Weighted clusters for a Kitaev–Γ-type model on the star lattice, K = (1, 1), Γ = 0.2

Spins 1/2 with Pauli matrices σ = (X, Y, Z) sit on the infinite star lattice (3.12²). Its 2D cell has six sites (A1 to A6), and A6(1,0) is A6 shifted by (1,0) cells. Each cell's nine bonds form two symmetry classes:
class 1, K₁ = 1: x-bonds A1–A2, A3–A4; y-bonds A1–A6, A4–A5; z-bonds A2–A6, A3–A5 (making triangles)
class 2, K₂ = 1: x-bond A5–A6(1,0); y-bond A2–A3; z-bond A1–A4(0,−1) (making dimers)
H = Σ K σᵞᵢσᵞⱼ + Γ Σ (σᵅᵢσᵝⱼ + σᵝᵢσᵅⱼ) counts each bond once, with Γ = 0.2. Here γ is the bond's own axis, and α and β are the other two. Bound the ground-state energy per site, e.

Bounds are rounded outwards (lower ones down, upper ones up), and a tiny safety margin can shift even round values. Unless stated otherwise, gaps and percentages come from the printed numbers.

Let k₁, k₂ be the means of ⟨σᵞσᵞ⟩ over each class and g₁, g₂ those of ⟨σᵅσᵝ + σᵝσᵅ⟩ over each class. Then e = k₁ + 0.5 k₂ + 0.2 g₁ + 0.1 g₂. A symmetry that permutes the bonds' axes permutes X, Y and Z with them, by a rotation that includes time reversal if the permutation is odd. One bond is diagonal in Bell states, with levels −1, −1, 0.6, 1.4. Term by term, e ≥ −(3/2) × 1 = −1.5000.

Any state bounds e from above. These repeat a unit along the given cell vectors, perhaps with commuting or disjoint gates on top, so that interval arithmetic can evaluate them on the infinite lattice.
optimized unit | repeated by | e ≤
six unentangled spins | (1,0) (0,1) | −0.7 + 10⁻⁶
six spins with 9 commuting gates exp(−iθSᶻSᶻ), one a bond, in local axes | (1,0) (0,1) | −0.7952
one 12-site cluster | (1,0) (1,−2) | −0.7829
two 12-site clusters joined by five 4-site gates | (2,−2) (1,1) | −0.8090

For Anderson's cluster bound, spread one cell's total couplings, 6 for k₁, 3 for k₂, 1.2 for g₁ and 0.6 for g₂, over the matching terms in a cluster, to make an operator W. Averaged over its symmetry copies, ⟨W⟩ = 6e in the ground state, so e ≥ λ/6 for its lowest eigenvalue λ. The weights can be tuned, and other terms added with weights that cancel over equivalent places, since neither changes that average. These are five of 24 clusters tried with tuned weights, each the best trade-off of bound and simplicity in its size range, except III, picked as a weaker contrast:
I, A1 with two of its three neighbours and two further sites: A1, A2, A6, A3, A5(−1,0)
II, a class-1 triangle with its three neighbours: A1, A2, A6, A3, A4(0,−1), A5(−1,0)
III, a class-2 bond with its four neighbours: A5, A6(1,0), A3, A4, A1(1,0), A2(1,0)
IV, A1 with its three neighbours and four further sites: A1, A4(0,−1), A2, A6, A3(0,−1), A5(0,−1), A3, A5(−1,0)
V, a class-2 bond with its four neighbours and four further sites: A5, A6(1,0), A3, A4, A1(1,0), A2(1,0), A2, A1(0,1), A3(1,0), A4(1,−1)

The table has certified lower bounds on e, with the number of free weights in brackets. The gap is from a row's best bound to the best trial state's energy, relative to that energy's magnitude, 0.8090.
cluster | sites | bonds by class | equal weights | tuned weights | added pair terms | added four-site terms | gap | seconds
I | 5 | 3+2 | −0.8939 | −0.8829 (2) | −0.8713 (24) | −0.8687 (63) | 7.4% | 0.5
II | 6 | 3+3 | −0.8687 | none free | −0.8687 (1) | none free | 7.4% | <0.1
III | 6 | 6+1 | −0.9577 | −0.8941 (2) | −0.8814 (10) | none free | 8.9% | 0.2
IV | 8 | 6+3 | −0.9042 | −0.8535 (8) | −0.8403 (80) | not run | 3.9% | 5
V | 10 | 6+5 | −0.8578 | −0.8416 (4) | −0.8330 (47) | not run | 3.0% | 10
On V, tuned weights close 33% of the gap from −0.8578 and added pair terms 18%. The 5 sites of I beat the 6 of III by 0.0127.

Number the sites of V from 1 to 10. Each row's terms share its weight evenly.
for | terms | equal weight | mean in a ground state of that W | tuned weight
k₁ | 1–3, 1–4, 2–5, 2–6 | 4 | −0.538 | 4.3
k₁ | 3–4, 5–6 | 2 | −0.415 | 1.7
k₂ | 1–2 | 0.6 | −0.339 | 1.4
k₂ | 3–7, 4–8, 5–10, 6–9 | 2.4 | −0.642 | 1.6
g₁ | 1–3, 1–4, 2–5, 2–6 | 0.8 | −0.158 | 0.8
g₁ | 3–4, 5–6 | 0.4 | −0.362 | 0.4
g₂ | 1–2 | 0.12 | −0.415 | 0.2
g₂ | 3–7, 4–8, 5–10, 6–9 | 0.48 | −0.205 | 0.4
Equal weights let k₂ be −0.642 on 3–7 but −0.339 on the equivalent 1–2. Tuning gives these two terms the weights 0.40 and 1.4, and both means become −0.550 in a mixture of the tuned W's lowest states. With these rounded weights, interval Cholesky factorization proves W ≥ −5.0506, so e ≥ −0.8418. The table's −0.8416 comes from a separate certificate, with the weights tuned to seven decimals.

That optimum still tells apart operators that the lattice makes equivalent. Added terms equalize the sets (a), (b) and (c) in turn, each the best of up to four tried, using five of the 43 further free weights.
set | added terms | mean just before its turn | weight
(a) | Y₁X₃, Z₁X₄, Z₂X₅, Y₂X₆ | −0.136 | 0.09
(a) | Z₃Y₄, Y₅Z₆ | −0.371 | −0.09
(b) | Y₂Y₄, Y₁Y₅, Z₂Z₃, Z₁Z₆ | −0.374 | 0.3
(b) | Y₁Y₈, Y₂Y₁₀, Z₁Z₇, Z₂Z₉ | −0.408 | −0.02
(b) | X₅X₉, X₆X₁₀, X₄X₇, X₃X₈ | −0.446 | −0.28
(c) | Y₁Y₂, Z₁Z₂ | 0.649 | 0.14
(c) | X₅X₁₀, X₆X₉, X₃X₇, X₄X₈ | 0.585 | −0.23
(c) | Y₅Y₁₀, Y₄Y₈, Z₆Z₉, Z₃Z₇ | 0.613 | 0.09
The eight earlier weights are now 4.31, 1.69, 1.64, 1.36, 0.88, 0.32, 0.33, 0.27. With this rounding, W ≥ −5.0294, so e ≥ −0.8383, a gain of 0.0035. With unrounded weights, the three steps bring 54%, 11% and 35% of the gain. The table's −0.8330 comes from a separate certificate, with all 47 free weights tuned to seven decimals.

The best lower bound is the table's entry for V with added pair terms, whose certificate isn't printed. So −0.8330 ≤ e ≤ −0.8090, which is 0.1090 to 0.1330 below the unentangled state's −0.7. Diagonalizing 12 sites with periods (1,0) (1,−2) gives an uncertified −0.8286.
uncertified mean | optimum of cluster V | best trial state | difference × coefficient in e
k₁ | −0.5014 | −0.5059 | −0.0045
k₂ | −0.5087 | −0.3774 | 0.0657
g₁ | −0.2265 | −0.3049 | −0.0157
g₂ | −0.3191 | −0.5346 | −0.0216
The last column adds up to 0.0239, which differs from cluster V's gap of 0.0240 owing to rounding.

Retuning cluster IV, without added terms, at other values of Γ gives these bounds, beside its uncertified means:
Γ | e ≥ | k₁ | k₂ | g₁ | g₂
−0.4 | −0.9759 | −0.27 | −0.86 | 0.64 | 0.09
−0.2 | −0.8608 | −0.41 | −0.73 | 0.37 | 0.13
0 | −0.8078 | −0.51 | −0.60 | 0.002 | −0.01
0.4 | −0.9633 | −0.50 | −0.37 | −0.40 | −0.59
0.6 | −1.1219 | −0.51 | −0.18 | −0.46 | −0.81
1 | −1.5001 | −0.50 | 0.00 | −0.50 | −1.00
Used as a trial state at another Γ, the original ground state has energy e + (g₁ + 0.5 g₂)(Γ − 0.2), which can't be below that row's bound. Since e ≤ −0.8090, Γ = 0.4 gives g₁ + 0.5 g₂ ≥ (−0.9633 + 0.8090)/0.2 ≥ −0.772 and Γ = 0 gives g₁ + 0.5 g₂ ≤ (−0.8078 + 0.8090)/(−0.2) ≤ −0.006.